A stack of four layers of electrons

Fermions with the Coulomb interaction fill parallel planes, each with density 1/(πr_s²) and a neutralizing background in that plane, with no tunnelling. In Hartree units, we bound the ground-state energy per particle, ε, for d = 15, 40 and 80.

Layer | Height z | Charge | r_s | Flavours | Principal masses
1 | 0 | −1 | 30 | 1 | 1, 5
2 | d | −1 | 30 | 1 | 1, 5
3 | 2d | −1 | 30 | 4 | 1, 9
4 | 3d | −1 | 40 | 2 | 0.5

Bounds on ε are rounded outwards (lower ones down, upper ones up). Gaps and the trial's gain come from the printed numbers.

A layer with ν flavours has kinetic energy at least t = 1/(ν m r_s²), and its Fermi sea has the exchange energy −8/(3π√ν r_s), with m the masses' geometric mean and exchange reduced by the ellipse. From above, each layer is independently a sea, a polarized sea or a crystal (a polarized determinant of Gaussians on a triangular lattice). Let x be its share of the particles.

Layer | Share x | t | Exchange | Best state | Kinetic | Potential
1 | 16/57 | 0.000497 | −0.0272 | crystal | 0.00219 | −0.03470
2 | 16/57 | 0.000497 | −0.0272 | crystal | 0.00219 | −0.03470
3 | 16/57 | 0.0000926 | −0.0131 | crystal | 0.00202 | −0.03470
4 | 9/57 | 0.000625 | −0.0150 | crystal | 0.00296 | −0.02532
So Σxt = 0.00040 and ε ≤ −0.0309.

From below (Onsager, Lieb–Narnhofer), smear each charge of layer i, and its background, over a ball of radius Rᵢ, and let zᵢⱼ be the layers' distances. By Newton's theorem that can only lower repulsion. The smeared energy is positive, once the self-energies 3x/(5R) are added. A sheet's potential is −2πn|z|, so unsmearing the backgrounds costs xᵢ⟨|zᵢⱼ + h − h′| − zᵢⱼ⟩/r_s,j² for each ordered pair of layers, h and h′ being heights in their balls. Within a layer that's 18xR/(35r_s²). For hollow shells 3/5 and 18/35 become 1/2 and 2/3.

d = 15 | 1 | 2 | 3 | 4
R | 24 | 22 | 23 | 27
R/r_s | 0.80 | 0.73 | 0.77 | 0.68
self-energy | 0.00702 | 0.00766 | 0.00732 | 0.00351
own background | 0.00385 | 0.00353 | 0.00369 | 0.00137
The overlap 1–2 (24 + 22 > 15) costs 0.00142, 2–3 (22 + 23 > 15) costs 0.00133, 3–4 (23 + 27 > 15) costs 0.00103, 1–3 (24 + 23 > 30) costs 0.00008 and 2–4 (22 + 27 > 30) costs 0.00007. The remaining overlap 1–4 costs less than 0.00001. So ε ≥ 0.00040 − 0.02551 − 0.01244 − 0.00394, which certifies −0.0415.

d = 40 | 1 | 2 | 3 | 4
R | 31 | 30 | 30 | 38
R/r_s | 1.0 | 1.0 | 1.0 | 0.95
self-energy | 0.00543 | 0.00561 | 0.00561 | 0.00249
own background | 0.00497 | 0.00481 | 0.00481 | 0.00193
The overlap 3–4 (30 + 38 > 40) costs 0.00013, 1–2 (31 + 30 > 40) costs 0.00009 and 2–3 (30 + 30 > 40) costs 0.00007. So ε ≥ 0.00040 − 0.01914 − 0.01652 − 0.00029, which certifies −0.0356.

d = 80 | 1 | 2 | 3 | 4
R | 32 | 32 | 32 | 43
R/r_s | 1.1 | 1.1 | 1.1 | 1.1
self-energy | 0.00526 | 0.00526 | 0.00526 | 0.00220
own background | 0.00513 | 0.00513 | 0.00513 | 0.00218
No two layers' balls overlap. So ε ≥ 0.00040 − 0.01798 − 0.01757, which certifies −0.0352.

ε ≥ | d = 15 | d = 40 | d = 80
equal shells | −0.0437 (R = 18.6) | −0.0371 (R = 25) | −0.0368 (R = 27)
unequal shells | −0.0435 | −0.0370 | −0.0366
unequal balls | −0.0415 | −0.0356 | −0.0352
best gap/0.0313, the trial's gain over Σxt | 34% | 15% | 14%